An electron in a 135° sector with a harmonic potential: local-energy bounds

In effective atomic units, H = −½∇² + 0.03125r² acts in the 2D continuum region r < 4, 0 < φ < 3π/4, with ψ = 0 at r = 4 and ψ = 0 on the flat part of the boundary. The wave function is regular at r = 0. Bound E, the lowest level with the angular factor sin(4φ/3), from both sides. Levels are counted within that sector.

Bounds, including intermediate ones, are rounded outwards (lower ones down, upper ones up). Gaps and shortfalls come from the printed numbers.

Since 0.03125r² ≥ 0, and the lowest level without it is at least 0.5712, E ≥ 0.5712.

The angular factor is an eigenfunction of the angular Laplacian with eigenvalue −16/9. Put r = 4x and write the radial function as r^(4/3) f(x). On 0 < x < 1,
  Hf = [−3x f″ − 11f′ + 48x³ f]/(96x).
The boundary condition is f(1) = 0. If f > 0 inside, E lies between the extremes of the local energy e = Hf/f (Barta). For e to stay finite, f needs f′(0) = 0 and f″(1) = −(11/3)f′(1).

For f = a₀ + a₁x + a₂x² + a₃x³ that means a₁ = 0, a₀ + a₁ + a₂ + a₃ = 0 and 11a₁ + 28a₂ + 51a₃ = 0, so f = 23 − 51x² + 28x³ = (1 − x)(23 + 23x − 28x²). Then e = (119 + 92x² + 92x³ − 112x⁴)/(184 + 184x − 224x²), which is least near x = 0.22 and greatest at x = 1, so 0.581 ≤ E ≤ 191/144.

Degree 4 allows:
  f = (1 − x)(11 + 11x − 26x² + 10x³) = 11 − 37x² + 36x³ − 10x⁴,
  f′ = −74x + 108x² − 40x³,
  f″ = −74 + 216x − 120x²,
  96x·Hf = 1036x − 1836x² + 1328x³ − 1776x⁵ + 1728x⁶ − 480x⁷,
  e = (259 − 200x + 132x² + 132x³ − 312x⁴ + 120x⁵)/(264 + 264x − 624x² + 240x³).
Expand both polynomials in x^j(1 − x)^(5 − j):
j | numerator | denominator | ratio
0 | 259 | 264 | 0.981
1 | 1095 | 1584 | 0.691
2 | 1922 | 3072 | 0.626
3 | 1918 | 2592 | 0.740
4 | 843 | 984 | 0.857
5 | 131 | 144 | 0.910
The denominators are positive, so f has no other zero and e is a weighted mean of the ratios. Rows 2 and 0, rounded outwards, prove 0.625 ≤ E ≤ 0.982. Subdivision sharpens that to 0.707 ≤ E ≤ 0.982, with e least near x = 0.42.

Degree 6 does better:
  f = (1 − x)(12 + 12x − 18x² − 25x³ + 37x⁴ − 12x⁵) = 12 − 30x² − 7x³ + 62x⁴ − 49x⁵ + 12x⁶,
  f′ = −60x − 21x² + 248x³ − 245x⁴ + 72x⁵,
  f″ = −60 − 42x + 744x² − 980x³ + 360x⁴,
  96x·Hf = 840x + 357x² − 4384x³ + 5635x⁴ − 3312x⁵ − 336x⁶ + 2976x⁷ − 2352x⁸ + 576x⁹,
  e = (840 + 1197x − 3187x² + 2448x³ − 864x⁴ − 1200x⁵ + 1776x⁶ − 576x⁷)/(1152 + 1152x − 1728x² − 2400x³ + 3552x⁴ − 1152x⁵).
Expand both polynomials in x^j(1 − x)^(7 − j):
j | numerator | denominator | ratio
0 | 840 | 1152 | 0.7292
1 | 7077 | 9216 | 0.7679
2 | 21635 | 29376 | 0.7365
3 | 33868 | 46560 | 0.7274
4 | 30398 | 40032 | 0.7593
5 | 14621 | 19296 | 0.7577
6 | 3703 | 5088 | 0.7278
7 | 434 | 576 | 0.7535
Rows 3 and 1, rounded outwards, prove 0.7274 ≤ E ≤ 0.7680. Subdivision sharpens that to 0.7291 ≤ E ≤ 0.7535, with e least at x = 0.

The next level in the sector is Δ ≈ 1.18 higher. Polynomials fitted to flatten e about a numerical solution's energy, checked exactly, give:
degree | lower | upper | gap/Δ | seconds
5 | 0.698 | 0.798 | 0.085 | 0.009
7 | 0.7416 | 0.7486 | 0.0059 | 0.01
9 | 0.74506 | 0.74534 | 2.4e-4 | 0.02
11 | 0.7451993 | 0.7452071 | 6.6e-6 | 0.02
14 | 0.745203189 | 0.745203220 | 2.6e-8 | 0.07

At E ≈ 0.7452 the eigenfunction's series begins 1 − 2.55x² + 2.88x⁴, and f/12 begins 1 − 2.5x² − 0.583x³ + 5.17x⁴ − 4.08x⁵. The printed f of degree 6 has ⟨r⟩ ≈ 2.223, against 2.222 for the eigenfunction (both uncertified). Its bounds are 0.021 Δ apart, while its mean energy is only 1.0e-6 Δ above E (from unrounded values). The comparison bound falls short of the best upper bound by 0.15 Δ (potential's minimum).

The sector's lowest level of H + gr² is concave in g, with slope ⟨r²⟩. Local-energy bounds put it above 0.750548 at g = 0.001, above 0.739844 at g = −0.001 and below 0.745204 at g = 0. The two chords give 5.344 ≤ ⟨r²⟩ ≤ 5.360.